Delsarte–Yudin and Cohn–Woo three-point bounds for 26 axes on ℝP³ with the Riesz repulsion 1/r²

N = 26 undirected axes in ℝ⁴ act as classical particles. Two at an angle θ have the distance r = sin θ. (As unit quaternions they are orientations of a rigid body, and θ is half the rotation angle.) The energy E sums 1/r² over all 325 pairs, and E₀ is its minimum.

Bounds are rounded outwards (lower ones down, upper ones up) after allowing for numerical error, which can move even a round value. The percentages that pairs and triples leave or close come from the printed bounds, and shares of the slack are rounded so that they add up.

With t = cos²θ, a pair has f(t) = 1/(1 − t). The zonal polynomials of ℝP³ are P₁ = (4t − 1)/3, P₂ = (16t² − 12t + 1)/5, P₃ = (64t³ − 80t² + 24t − 1)/7, P₄ = (256t⁴ − 448t³ + 240t² − 40t + 1)/9, … By the addition theorem, each structure factor S_k = 1 + (1/13) Σ_pairs P_k(t) is a sum of squares. For h = Σ c_k P_k,
E = 338 c₀ − 13 h(1) + Σ_pairs (f − h) + 13 Σ_(k≥1) c_k S_k,
so E₀ ≥ 338 c₀ − 13 h(1) if h ≤ f and c₁, c₂, … ≥ 0.

Where should h touch f? The uniform moments are ⟨t^j⟩ = 1/4, 1/8, 5/64, 7/128, … If S₁ to S_m vanished, a particle's 25 partners would have Σ t^j = 26⟨t^j⟩ − 1 = 11/2, 9/4, 33/32, 27/64, … up to j = m. Rule m, the Gauss or Radau quadrature for these sums, puts w partners at each root t of a polynomial. As f's derivatives are nonnegative, its Hermite interpolant there is an h ≤ f. Each has c_k ≥ 0, and proves E₀ ≥ 13 Σ w f. The last column is the rule's own 1 + Σ w P_(m+1)(t), which no real configuration can make negative. All entries are calculated from the unrounded t and w.
m | polynomial | t (w) | f(t) | lower bound | S_(m+1)
1 | 50t − 11 | 0.220 (25) | 1.282 | 416.6 | −3.3
2 | t(22t − 9) | 0 (11.56), 9/22 (13.44) | 1.000, 1.692 | 445.99 | −1.0
3 | 128t² − 66t + 3 | 0.050 (14.78), 0.465 (10.22) | 1.053, 1.870 | 450.79 | 1.6
At m = 4, the rule has a root outside (0, 1). Rule 3 has S₅ = 2.6, S₆ = −1.2, S₇ = 1.7, S₈ = 1.1, S₉ = 1.4. Imposing S_k ≥ 0 up to k = 16 gives 451.10.

For an explicit h of degree 3, round the nodes to 0.05, 0.05, 0.45, 0.45 (doubled where h is tangent). Calculated unrounded and shown to 4 decimals, f's divided differences are
order 0: 1.0526, 1.0526, 1.8182, 1.8182
order 1: 1.108, 1.9139, 3.3058
order 2: 2.0146, 3.4798
order 3: 3.6629
h = 1.0526 + 1.108(t − 0.05) + 2.0146(t − 0.05)² + 3.6629(t − 0.05)²(t − 0.45)
= 0.9981 + 1.0806t + 3.6629t³
= 1.5545 + 2.3557 P₁ + 1.4308 P₂ + 0.4006 P₃.
Here f − h = (t − 0.05)²(t − 0.45)² f⁽⁴⁾(ξ)/24 ≥ 0, h(1) = 5.7416 and E₀ ≥ 450.7.

Could real particles follow rule 3? Call its shells A, B. The polynomials ℓ_a = Σ ℓ_ak P_k that are 1 on shell a and 0 on the others are 0.5188 − 1.8078 P₁, 0.4812 + 1.8078 P₁. Sums of their products would be uniform averages, so a pair in shell c, at t, would carry 26 Σ ℓ_ak ℓ_bk P_k(t)/n_k − ℓ_a(1)δ_bc − ℓ_b(1)δ_ac triangles with the other sides a and b, where n_k = 1, 9 counts harmonics. The table uses the unrounded t and ℓ.
ab on c | Gram determinant (best signs) | count
AA on A | 0.871 | 7.064
AB on A | 0.503 | 6.715
BB on A | 0.228 | 3.507
AA on B | 0.503 | 9.708
AB on B | 0.228 | 5.07
BB on B | 0.239 | 4.151
The counts aren't all integers.

For three distinct particles x, y, z let u = x·y, v = x·z, p = y·z − uv and q = (1 − u²)(1 − v²). The zonal polynomials of the azimuths about x become Q₀ = 1, Q₁ = p, Q₂ = (3p² − q)/2, Q₃ = (5p³ − 3pq)/2, Q₄ = (35p⁴ − 30p²q + 3q²)/8, Q₅ = (63p⁵ − 70p³q + 15pq²)/8, … Averaged over triples, for i, j of the parity of k, M_k[i, j] = 24⟨u^i v^j Q_k⟩ + ⟨u^(i+j) (1 − u²)^k⟩ is positive semidefinite, by the same addition theorem, and the Gram determinant requires q ≥ p². A semidefinite program adds this up to total degree D, and interval arithmetic verifies its bound.
D | moments | nearest shells t (w) with w > 0.06, uncertified | lower bound | seconds
12 | 33 | 0 (5.5), 0.09 (9.9), 0.47 (9.7) | no gain | 0.2
16 | 63 | 0 (5), 0.08 (8.9), 0.19 (1.6), 0.46 (7.7), 0.51 (1.8) | 451.247 | 0.5
20 | 107 | 7×10⁻⁵ (5.5), 0.04 (3.4), 0.14 (6.7), 0.34 (0.6), 0.48 (8.8) | 451.422 | 14
24 | 168 | …, 0.03 (4.4), 0.12 (6), 0.22 (1.3), 0.46 (3.6), 0.49 (5.4) | 451.444 | 26

The best of 1000 numerical descents has, numerically, 10 kinds of site, with t from 4×10⁻⁶ to 0.557. Its verified energy gives 451.444 ≤ E₀ ≤ 452.145. Random positions average 650.0, so the correlation energy (the amount that the upper bound saves) is 197.9. Pairs alone leave 0.53% of the correlation energy. Triples close 0% of that at D = 12, 14.1% at D = 16, 30.8% at D = 20 and 32.9% at D = 24, leaving 0.35%.

At D = 20 the gain over pairs (uncertified) falls to 95% without M₀, 62% without M₁, 62% without M₂, 45% without M₃, 77% without M₄ and 77% without M₅. It stays above 95% without q ≥ p². These tests don't cover the other constraints. At D = 24, S₁ to S₇ are 0, 0.00060, 0.0071, 1.9, 1.6, 0.44, 0.23 in the relaxed optimum (where 0 means under 10⁻⁴) and 3.0×10⁻⁵, 0.0036, 0.043, 1.9, 1.4, 0.52, 0.60 in the trial. On the trial, the certificate's slack comes from M₆ (36%), M₅ (16%), M₄ (15%), penalized triangles (11%), M₃ (11%), M₂ (7%) and smaller terms (4%). No pair's slack can exceed the gap, so interval bounds on it show that a ground state has every r ≥ 0.29.